A two-electron GaAs quantum dot in a magnetic field

Two electrons move in a continuous plane with ħω₀ = 0.5 meV of parabolic confinement and a perpendicular field of 0.07 T. GaAs is modelled by one band with m* = 0.067, dielectric constant 12.4 and |g*| = 0.44, taking 1 hartree = 27211.4 meV and μ_B = 0.057884 meV/T as exact. Is the ground state a singlet or a triplet?

Bounds on ε, on energies and on the fields at which levels change order are rounded outwards (lower ones down, upper ones up). Percentages come from the printed bounds.

In meV, ½ħω_c = 0.057884 × 0.07/0.067 = 0.060476, ħω = √(0.5² + 0.060476²) = 0.50364, and the effective hartree is 27211.4 × 0.067/12.4² = 11.857. So the relative motion is p² + r²/4 + λ/r with λ = √(11.857/0.50364) = 4.8521. If λ/r raises its lowest level of angular momentum m by ε, the energy is 0.50364(2 + m + ε) − 0.060476m, less 0.44 × 0.057884 × 0.07 = 0.001783 for the triplets of odd m. Only m ≥ 0 can win.

In the free state, Bazley gives ε ≥ min(λ/⟨r⟩, 2), and first order ε ≤ λ⟨r⟩/(2m + 1). The tangent 1/r ≥ 3/2a − r²/2a³ leaves an oscillator.
m | ⟨r⟩ | Bazley | a | tangent | first order
0 | √(π/2) | 2.000 | 2.3 | 3.1644 + 1(√0.2024 − 1), so 2.614 | 6.082
1 | (3/2)√(π/2) | 2.000 | 2.5 | 2.9113 + 2(√0.3789 − 1), so 2.142 | 3.041
2 | (15/8)√(π/2) | 2.000 | 2.8 | 2.5993 + 3(√0.5579 − 1), so 1.840 | 2.281

Now let f be that state times n powers of r. Rayleigh–Ritz gives upper bounds, and the inner projection λ/r ≥ λ|g⟩⟨g|r|g⟩⁻¹⟨g|, on the functions g = (free Hamiltonian − energy)f, gives lower ones.
m | at λ = 0 | simple bounds | n = 8
0 | 1.007 | [2.323, 4.071] | [2.65053, 2.65054]
1 | 1.449 | [2.527, 2.981] | [2.70840, 2.70841]
2 | 1.894 | [2.900, 3.043] | [2.93259, 2.93260]
The tangent at a = 3.1 puts m = 3 above 3.157 even with the Zeeman term, and rises by about 0.35 for each further m. So the ground state is the m = 0 singlet, with the m = 1 triplet 0.05786 to 0.05788 meV higher. Of the listed m, the simple bounds would leave m = 0, 1 and 2 open.

The first five m have these energies at other fields, where a higher m may lie lower.
B (T) | ħω | λ | m = 0 | m = 1 | m = 2 | m = 3 | m = 4
0 | √(0.25 + 0²) = 0.5000 | 4.870 | [2.635, 2.636] | [2.754, 2.755] | [3.034, 3.035] | [3.395, 3.396] | [3.798, 3.799]
0.0175 | √(0.25 + 0.01512²) = 0.5002 | 4.869 | [2.636, 2.637] | [2.739, 2.740] | [3.005, 3.006] | [3.350, 3.351] | [3.739, 3.740]
0.035 | √(0.25 + 0.03024²) = 0.5009 | 4.865 | [2.639, 2.640] | [2.727, 2.728] | [2.979, 2.980] | [3.309, 3.310] | [3.683, 3.684]
0.105 | √(0.25 + 0.09071²) = 0.5082 | 4.830 | [2.669, 2.670] | [2.697, 2.698] | [2.895, 2.896] | [3.169, 3.170] | [3.491, 3.492]
0.14 | √(0.25 + 0.1210²) = 0.5144 | 4.801 | [2.694, 2.695] | [2.693, 2.694] | [2.866, 2.867] | [3.114, 3.115] | [3.413, 3.414]
0.21 | √(0.25 + 0.1814²) = 0.5319 | 4.721 | [2.766, 2.767] | [2.708, 2.709] | [2.834, 2.835] | [3.035, 3.036] | [3.290, 3.291]

These selected pairs of levels provably change order:
m | n | between (T) | width/upper end | time
0 and 1 | 2 | not resolved | – | –
0 and 1 | 3 | 0.1341 and 0.1418 | 5.4% | 0.27 s
0 and 1 | 4 | 0.13887 and 0.13889 | 0.014% | 0.21 s
1 and 3 | 8 | 0.52792 and 0.52793 | 0.0019% | 0.23 s
1 and 2 | 8 | 0.44131 and 0.44132 | 0.0023% | 0.24 s